Three qubits on a chain with YY coupling, and one mode with bond coupling

With Pauli matrices X, Y, Z and an untruncated oscillator a, in units of a's quantum,
H = Z₁ + Z₂ + 2Z₃ − 0.5(Y₁Y₂ + Y₂Y₃) + a†a + 0.6(Y₁Y₂ − Y₂Y₃)(a + a†).
Bound the ground energy E from below, by sums of squares and by constraints on the ground state's moments.

Bounds are rounded outwards (lower ones down, upper ones up). Gaps and percentages come from the printed numbers, unless stated otherwise.

H is real and commutes with Z₁Z₂Z₃. A Ritz state with up to 10 quanta gives E ≤ −4.24354961, which is S ≈ 0.140 below the uncoupled level at −4.104. Dropping the square A†A with A = 0.6(Y₁Y₂ − Y₂Y₃) + a leaves −0.72 + Z₁ + Z₂ + 2Z₃ − 0.5(Y₁Y₂ + Y₂Y₃) + 0.72Y₁Y₃, so E ≥ −4.8743, a gap of 4.5 S.

Any other squares A†A may be dropped too, if what remains acts on the qubits alone. Letting A combine a, a† and qubit operators of the same symmetry gives −4.2452, closing 99.7% of that gap. No single further pair of terms, a Pauli operator times a lowering and a raising operator, gains much.

Pruned and rounded, such a certificate is H = R + Σ Qᵢⱼvᵢ†vⱼ, with Q positive semidefinite and given by its lower triangle:
v = (iX₁Y₂, Y₁Y₂, iY₂X₃, Y₂Y₃, X₁X₂Z₃, iZ₁X₂Y₃, a, a†),
Q = [0.385; 0.247, 0.389; −0.4, −0.255, 0.462; −0.575, −0.382, 0.621, 0.889; 0.174, −0.013, −0.183, −0.256, 0.155; 0.18, 0.116, −0.164, −0.273, 0.081, 0.112; 0.191, 0.525, −0.2, −0.315, −0.111, 0.09, 0.892; 0.191, 0.075, −0.2, −0.285, 0.111, 0.09, 0, 0.108].
Expanding reproduces H's terms with oscillators, here up to adjoints:
Y₁Y₂a: 0.525 + 0.075 = 0.6
Y₂Y₃a: −0.315 − 0.285 = −0.6
a†a: 0.892 + 0.108 = 1
iX₁Y₂a: −0.191 + 0.191 = 0
iY₂X₃a: 0.2 − 0.2 = 0
X₁X₂Z₃a: −0.111 + 0.111 = 0
iZ₁X₂Y₃a: −0.09 + 0.09 = 0
What remains is R = −2.5 + 0.506Z₁ + Z₂ + 0.758Z₃ − 0.5(Y₁Y₂ + Y₂Y₃) + 0.546Z₁Z₂ + 0.8X₁X₃ + 0.764Y₁Y₃ + 0.348Z₂Z₃ + 0.512X₁Z₂X₃ + 0.36Y₁Z₂Y₃ + 0.302Z₁Z₂Z₃, whose lowest eigenvalue gives E ≥ −4.276. This short version closes 95% of the first gap.

Allowing every A that is linear in the oscillator is the same as minimizing ⟨H⟩ over moments of degree 2 with all ⟨A†A⟩ ≥ 0, and gives −4.243570. An eigenstate also has ⟨[H, O]⟩ = 0, which that optimum violates. Of the most violated cases, these four gain most, with shares from unrounded bounds:
[H, Y₂Y₃a²] = 1.2a − 1.2Y₁Y₃a − 2iX₂Y₃a² − 4iY₂X₃a² − 2Y₂Y₃a² has the mean 7.2e-4. Imposed alone, it closes under 1% of what is left.
[H, Z₁X₂X₃a²] = −1.2(X₁Z₂X₃a + Z₁Z₂Z₃a) − 2Z₁X₂X₃a² + 4iZ₁X₂Y₃a² + 2iZ₁Y₂X₃a² has the mean 7.2e-4. Imposed alone, it closes under 1% of what is left.
[H, X₂X₃a] = −0.6Z₂Z₃ − 0.6iY₁Z₂X₃ − X₂X₃a + 4iX₂Y₃a + 2iY₂X₃a + iY₁Z₂X₃a − 1.2i(Y₁Z₂X₃a² + Y₁Z₂X₃a†a) has the mean −4.3e-4. Imposed alone, it closes under 1% of what is left.
[H, Z₁Y₂Y₃a] = 0.6Z₁ + 0.6iX₁Y₃ − iX₁Y₃a − 2iZ₁X₂Y₃a − 4iZ₁Y₂X₃a − Z₁Y₂Y₃a + 1.2i(X₁Y₃a² + X₁Y₃a†a) has the mean −4.3e-4. Imposed alone, it closes under 1% of what is left.
A ground state has ⟨O†[H, O]⟩ ≥ 0 as well, since O cannot lower its energy. One case limits the fourth moment:
O = a²: ⟨1.2(Y₁Y₂a†²a − Y₂Y₃a†²a) + 2a†²a²⟩ ≤ 0.

In the table O runs over the products whose commutator fits the degree, and ⟨Oᵢ†[H, Oⱼ]⟩ is a positive matrix. A row keeps the bound from a subset of its constraints if that came out higher.
constraints | moments | lower bound | gap/S | time
degree 2: squares | 103 | −4.243570 | 1.5e-4 | 40 ms
and [H, O] | 103 | −4.24355051 | 6.4e-6 | 50 ms
and O†[H, O] | 103 | −4.24355051* | 6.4e-6 | 0.3 s
degree 4: squares alone | 251 | −4.243570 | 1.5e-4 | 0.2 s
and O†[H, O] for O = a² | 251 | −4.2435525 | 2.1e-5 | 0.2 s
and [H, O] | 251 | −4.24355001 | 2.9e-6 | 0.4 s
and O†[H, O] | 251 | −4.24355001* | 2.9e-6 | 4 s
*Proved, but the solver was too inaccurate to tell whether these constraints give more.
Squares of degree 4 alone gain nothing, as their quartic terms cannot cancel. The solver's residuals are bounded with the ground state's ‖aᵏψ‖ ≤ 1.2ᵏ, which follows from taking those powers for O. Maximizing ⟨H⟩ under the last row's constraints gives E ≤ −4.2435469 with no trial state.

With ⟨H⟩ held below the Ritz bound, the sixth row encloses these moments of the equal mixture of ground states:
moment | first row's optimum (uncertified) | proved
⟨Z₁⟩ | −0.929 | [−0.9287, −0.9286]
⟨Z₂⟩ | −0.902 | [−0.9023, −0.9022]
⟨Z₃⟩ | −0.970 | [−0.9701, −0.9700]
⟨Y₁Y₂⟩ | 0.254 | [0.2537, 0.2538]
⟨Y₂Y₃⟩ | 0.123 | [0.1231, 0.1232]
⟨Y₁Y₂a⟩ | −0.174 | [−0.1743, −0.1742]
⟨Y₂Y₃a⟩ | 0.113 | [0.1133, 0.1134]
⟨a²⟩ | 0.173 | [0.1725, 0.1726]
⟨a†a⟩ | 0.061 | [0.0609, 0.0610]